Choosing moments to bound the energy of a C₁₄H₁₄ dianion with one hexagon in the Hubbard model

The neutral parent is C₁₄H₁₄, with the SMILES [CH2]C(=C)c1cccc(C([CH2])=C)c1C=C. Its 14 carbons, numbered in that order, have one π orbital each, and the 14 bonds are 1–2–3, 4–5–…–10, 12–13–14, 2–4, 4–12, 8–12 and 9–11. The Hamiltonian is H = −t Σ hᵢⱼ + U Σ nᵢ↑nᵢ↓, where hᵢⱼ = Σσ (c†ᵢσ cⱼσ + h.c.) hops along a bond. Here t = 1 and U = 3, so energies are in units of t.

E₀ is the lowest energy of this finite lattice model with 16 π electrons. Which of 11 families of constraints raise a lower bound on it most?

Bounds are rounded outwards (lower ones down, upper ones up), and in the table of candidates, shares between 1.5% and 2% are rounded down. Unless stated otherwise, gaps and percentages come from the printed numbers.

The Hückel levels are ±2.3761, ±1.8478, ±1.4142 (twice), ±0.7654, ±0.5952 and 0 (twice), so 16 free electrons close a shell below a gap of 0.5952, at a total of −16.83. With the interaction, the best determinant found, with Sᶻ = 2, gives E₀ ≤ −3.5271, and a matrix-product state of bond dimension 200 gives E₀ ≤ −4.7734. Their difference, 1.2463, serves as the correlation energy.

A ground state makes the matrix ⟨A†B⟩ positive semidefinite for A, B in any list of operators, and has ⟨A†(Σnᵢ − 16)⟩ = 0, so the least ⟨H⟩ under these conditions is a lower bound. The first list has 1, cᵢσ, nᵢ, nᵢ↑nᵢ↓, cᵢ↑cᵢ↓, the spins Sᵢ and their adjoints. Averaging over spin rotations and the eight permutations of the atoms that preserve H leaves 284 unknown moments, and the bound is −10.8257. No state has the optimal moments found. They make atom 2 empty, single and double with probabilities p₀ = 0.000, p₁ = 1.000 and p₂ = 0.000, for which Cauchy–Schwarz limits √(⟨h₁₂⟩² + ⟨h₂₃⟩² + ⟨h₂₄⟩²) to √(8p₁)(√p₀ + √p₂) = 0.00, yet they have √(1.316² + 1.316² + 0.719²) = 2.00.

At atom 2 the equations of motion are
  [c₂↑, H] = −c₁↑ − c₃↑ − c₄↑ + 3n₂↓c₂↑,
  [n₂↓c₂↑, H] = 3n₂↓c₂↑ − (n₂↓c₁↑ − S⁻₂c₁↓ + c†₁↓c₂↑c₂↓) − (n₂↓c₃↑ − S⁻₂c₃↓ + c†₃↓c₂↑c₂↓) − (n₂↓c₄↑ − S⁻₂c₄↓ + c†₄↓c₂↑c₂↓).
They suggest some of these 11 candidates, each taken together with adjoints, spin-rotated images and i ↔ j:
- Hubbard operators: nᵢ↓cᵢ↑ on the 14 atoms
- bond hops: c†ᵢσ cⱼσ′ on the 14 bonds
- bond pairs: cᵢσ cⱼσ′ on the 14 bonds
- spin-dressed electrons: Sᶻᵢcⱼ↑ + S⁻ᵢcⱼ↓ on the 14 bonds
- charge-dressed electrons: nᵢcⱼ↑ on the 14 bonds
- pair-dressed holes: c†ⱼ↓cᵢ↑cᵢ↓ on the 14 bonds
- spin-3/2 operators: S⁺ᵢcⱼ↓ on the 14 bonds
- electron triples: cᵢ↑cᵢ↓cⱼ↑ on the 14 bonds
- distant charge dressings: nᵢcₖ↑ on the 19 pairs i, k two bonds apart
- distant pair dressings: c†ₖ↓cᵢ↑cᵢ↓ on the 19 pairs i, k two bonds apart
- three-site operators: the spin-½ parts of c†cc, one factor per atom, on the 19 connected triples

Each round tries every candidate left. The table gives the share of the remaining gap that it closes, and the best is kept. A row ends when its family is kept, and too large means over 3500 moments. We stop after five rounds. Figures for sets whose bounds aren't printed use unrounded values.

candidate | round 1 | round 2 | round 3 | round 4 | round 5
Hubbard operators | 76%
bond hops | 67% | 9% | 4% | 2% | 0.2%
bond pairs | 32% | 0.1% | 0% | 1.6% | 1%
spin-dressed electrons | 0% | 52%
charge-dressed electrons | 39% | 18% | 10%
pair-dressed holes | 46% | 7% | 8% | 19%
spin-3/2 operators | 0% | 0% | 5% | 6% | 1%
electron triples | 0% | 0% | <0.1% | 1% | 3%
distant charge dressings | 0% | 9% | 3% | 7% | too large
distant pair dressings | 4% | 7% | 5% | 11% | too large
three-site operators | 0.4% | 8% | too large | too large | too large

round | added | moments | largest block | seconds for the kept set | E₀ ≥ | gap/correlation energy
1 | Hubbard operators | 396 | 16 | 0.3 | −6.2321 | 117%
2 | spin-dressed electrons | 783 | 30 | 1.1 | −5.4703 | 56%
3 | charge-dressed electrons | 1381 | 44 | 4.9 | −5.3994 | 50%
4 | pair-dressed holes | 2183 | 58 | 14 | −5.2780 | 40%
5 | electron triples | 2288 | 58 | 14 | −5.2653 | 39%

The spin-dressed electrons work together with the Hubbard operators: they raise the bound by under 0.001 in round 1, but by 0.7618 in round 2. Once the Hubbard operators are in, the gain from bond hops falls from 4.057 to 0.134. Leaving one family out of the final set multiplies its gap by 2.0 (Hubbard operators), 1.91 (spin-dressed electrons), 1.13 (charge-dressed electrons), 1.26 (pair-dressed holes) and 1.03 (electron triples).

Here are some uncertified moments of the optima found, beside the symmetry-averaged trial state's. Spin correlations are left out where the energy needn't fix them yet.

moment | round 1 | round 2 | round 5 | trial state
⟨n₁⟩ | 1.099 | 1.162 | 1.198 | 1.195
⟨n₂⟩ | 1.169 | 1.169 | 1.159 | 1.147
⟨n₄⟩ | 1.149 | 1.129 | 1.120 | 1.112
⟨n₅⟩ | 1.158 | 1.123 | 1.113 | 1.104
⟨n₆⟩ | 1.164 | 1.123 | 1.103 | 1.104
⟨n₁↑n₁↓⟩ | 0.127 | 0.197 | 0.231 | 0.233
⟨n₂↑n₂↓⟩ | 0.269 | 0.269 | 0.265 | 0.262
⟨n₄↑n₄↓⟩ | 0.218 | 0.224 | 0.223 | 0.233
⟨n₅↑n₅↓⟩ | 0.216 | 0.206 | 0.201 | 0.211
⟨n₆↑n₆↓⟩ | 0.225 | 0.205 | 0.195 | 0.211
⟨h₁₂⟩ | 1.156 | 1.115 | 1.095 | 1.071
⟨h₂₄⟩ | 0.763 | 0.798 | 0.826 | 0.813
⟨h₄₅⟩ | 1.051 | 1.082 | 1.069 | 1.099
⟨h₄,₁₂⟩ | 0.920 | 0.880 | 0.907 | 0.884
⟨h₅₆⟩ | 1.123 | 1.109 | 1.119 | 1.131
⟨S₁·S₂⟩ | – | −0.242 | −0.226 | −0.208
⟨S₂·S₄⟩ | – | −0.126 | −0.114 | −0.104
⟨S₄·S₅⟩ | – | −0.272 | −0.243 | −0.218
⟨S₄·S₁₂⟩ | – | −0.154 | −0.151 | −0.118

The mean occupations per one-electron orbital, each rounded on its own, are:

level | round 1 | round 2 | round 5 | trial state
−2.3761 | 1.998 | 1.945 | 1.944 | 1.939
−1.8478 | 1.997 | 1.944 | 1.938 | 1.930
−1.4142 | 1.966 | 1.916 | 1.909 | 1.902
−0.7654 | 1.864 | 1.885 | 1.887 | 1.873
−0.5952 | 1.833 | 1.853 | 1.843 | 1.859
0.0000 | 1.206 | 1.378 | 1.439 | 1.406
0.5952 | 0.777 | 0.815 | 0.722 | 0.854
0.7654 | 0.590 | 0.465 | 0.462 | 0.433
1.4142 | 0.204 | 0.165 | 0.160 | 0.152
1.8478 | 0.120 | 0.114 | 0.120 | 0.114
2.3761 | 0.068 | 0.060 | 0.070 | 0.079

With the multipliers checked in interval arithmetic, the families kept give −5.2653 ≤ E₀ ≤ −4.7734. For other values of U, here is the bracket with the first list and Hubbard operators, and the share of it that one more family closes. Families that would need 1800 moments or more in the original model are left out.

U | 1 | 2 | 4 | 8 | 16
E₀ ≤ | −12.334 | −8.347 | −1.655 | 8.552 | 26.042
E₀ ≥ | −12.547 | −9.162 | −3.531 | 6.062 | 23.227
bond hops | 5% | 11% | 9% | 6% | 3%
bond pairs | 0% | <0.1% | 0.1% | 0% | 0%
spin-dressed electrons | 65% | 61% | 50% | 55% | 58%
charge-dressed electrons | 36% | 21% | 19% | 27% | 38%
pair-dressed holes | 18% | 11% | 6% | 5% | 3%
spin-3/2 operators | 0% | 0% | 0% | 0% | 0%
electron triples | 0% | 0% | 0% | 0% | 0%
distant charge dressings | 26% | 12% | 8% | 8% | 9%
distant pair dressings | 11% | 11% | 5% | 3% | 2%